Concavity between exact solutions for a sextic potential in five dimensions

(a) A particle in five dimensions has H = −∇² + V with V = r⁶ + 4r⁴ − 11r² (ħ²/2m = 1). E₀ is its lowest energy with angular momentum ℓ = 1. Enclose E₀ using nearby potentials whose lowest states are known in closed form.
(b) As in (a), with V = r⁶ + 6r⁴ − 6r².

Bounds, including those on roots, are rounded outwards (lower ones down, upper ones up). Gaps and percentages come from the rounded numbers as printed.

(a) Writing ψ = rYf(r), with Y a spherical harmonic, makes f a radial function in 7 dimensions, with ∇²f = f″ + 6f′/r and weight r⁶.

Let λ be the coefficient of r² in V, here −11. The lowest level E(λ) is a minimum of linear functions, so it is concave. With φ = e^(−r⁴/4 − r²),
  Hφ = [(λ + 5)r² + 14]φ
  H(r²φ) = [(λ + 9)r⁴ + 22r² − 14]φ
  H(r⁴φ) = [(λ + 13)r⁶ + 30r⁴ − 36r²]φ
  H(r⁶φ) = [(λ + 17)r⁸ + 38r⁶ − 66r⁴]φ
At λ = −4N − 5, H keeps polynomials of degree N in r², times φ. The N + 1 eigenfunctions so found have at most N nodes, so they are the lowest.

N = 0, λ = −5: E = 14.

N = 1, λ = −9: the matrix [[14, −14], [−4, 22]] has the characteristic polynomial E² − 36E + 252, with lowest root 18 − 6√2, between 9.5147 and 9.5148.

N = 2, λ = −13: the matrix [[14, −14, 0], [−8, 22, −36], [0, −4, 30]] has the characteristic polynomial E³ − 66E² + 1132E − 3864, with lowest root between 4.5257 and 4.5258.

N = 3, λ = −17: the matrix [[14, −14, 0, 0], [−12, 22, −36, 0], [0, −8, 30, −66], [0, 0, −4, 38]] has the characteristic polynomial E⁴ − 104E³ + 3176E² − 26080E − 30576, with lowest root between −1.037 and −1.0369.

The chord from N = 1 to 2 lies under the curve, so E₀ ≥ (1/2)(9.5147) + (1/2)(4.5257) ≥ 7.0202. The chord from N = 3 to 2, continued, lies over it: E₀ ≤ (3/2)(4.5258) − (1/2)(−1.037) ≤ 7.3072. The chord from N = 0 to 1, continued, lies over it: E₀ ≤ (3/2)(9.5148) − (1/2)(14) ≤ 7.2722.

A rough trial state does no better. Take f = φ = r^(3/2) e^(−2r²), so that f′/φ = 3/(2r) − 4r. Averaging over the normalized φ², ⟨rⁿ⁺²⟩/⟨rⁿ⟩ = (n + 10)/8, so ⟨1/r²⟩ = 1, ⟨r²⟩ = 5/4, ⟨r⁴⟩ = 15/8 and ⟨r⁶⟩ = 105/32. Then
  kinetic = ⟨16r² − 12 + 9/(4r²)⟩ = 20 − 12 + 9/4 = 41/4
  potential = ⟨r⁶ + 4r⁴ − 11r²⟩ = 105/32 + 15/2 − 55/4 = −95/32
and E₀ ≤ 41/4 − 95/32 = 233/32 < 7.2813.

So 7.0202 ≤ E₀ ≤ 7.2722, a gap of 1.9% of the height above the bottom of the well (13.1). Numerically (uncertified) E₀ ≈ 7.08771. On the same scale the lower bound misses it by 0.52%, and the upper bounds 7.3072, 7.2722 and 7.2813 by 1.7%, 1.4% and 1.5%.

(b) Let λ be the coefficient of r² in V, here −6. With φ = e^(−r⁴/4 − 3r²/2),
  Hφ = [λr² + 21]φ
  H(r²φ) = [(λ + 4)r⁴ + 33r² − 14]φ
  H(r⁴φ) = [(λ + 8)r⁶ + 45r⁴ − 36r²]φ
  H(r⁶φ) = [(λ + 12)r⁸ + 57r⁶ − 66r⁴]φ
At λ = −4N, H keeps polynomials of degree N in r², times φ.

N = 0, λ = 0: E = 21.

N = 1, λ = −4: the matrix [[21, −14], [−4, 33]] has the characteristic polynomial E² − 54E + 637, with lowest root 27 − 2√23, between 17.4083 and 17.4084.

N = 2, λ = −8: the matrix [[21, −14, 0], [−8, 33, −36], [0, −4, 45]] has the characteristic polynomial E³ − 99E² + 2867E − 23121, with lowest root between 13.4984 and 13.4985.

N = 3, λ = −12: the matrix [[21, −14, 0, 0], [−12, 33, −36, 0], [0, −8, 45, −66], [0, 0, −4, 57]] has the characteristic polynomial E⁴ − 156E³ + 8046E² − 155340E + 863289, with lowest root between 9.2197 and 9.2198.

The chord from N = 1 to 2 lies under the curve, so E₀ ≥ (1/2)(17.4083) + (1/2)(13.4984) ≥ 15.4533. The chord from N = 3 to 2, continued, lies over it: E₀ ≤ (3/2)(13.4985) − (1/2)(9.2197) ≤ 15.6379. The chord from N = 0 to 1, continued, lies over it: E₀ ≤ (3/2)(17.4084) − (1/2)(21) ≤ 15.6126.

A trial state does better. Take f = (1 + 2r²)φ with φ = e^(−5r²/2), so that f′/φ = −10r³ − r. Averaging over the normalized φ², ⟨rⁿ⁺²⟩/⟨rⁿ⟩ = (n + 7)/10, so ⟨r²⟩ = 7/10, ⟨r⁴⟩ = 63/100, ⟨r⁶⟩ = 693/1000, ⟨r⁸⟩ = 9009/10000 and ⟨r¹⁰⟩ = 27027/20000. Then
  norm = ⟨4r⁴ + 4r² + 1⟩ = 63/25 + 14/5 + 1 = 158/25
  kinetic = ⟨100r⁶ + 20r⁴ + r²⟩ = 693/10 + 63/5 + 7/10 = 413/5
  potential = ⟨4r¹⁰ + 28r⁸ + r⁶ − 18r⁴ − 6r²⟩ = 27027/5000 + 63063/2500 + 693/1000 − 567/50 − 21/5 = 39459/2500
and E₀ ≤ (413/5 + 39459/2500)/(158/25) < 15.5671.

So 15.4533 ≤ E₀ ≤ 15.5671, a gap of 0.67% of the height above the bottom of the well (16.9). Numerically (uncertified) E₀ ≈ 15.49624. On the same scale the lower bound misses it by 0.25%, and the upper bounds 15.6379, 15.6126 and 15.5671 by 0.84%, 0.69% and 0.42%.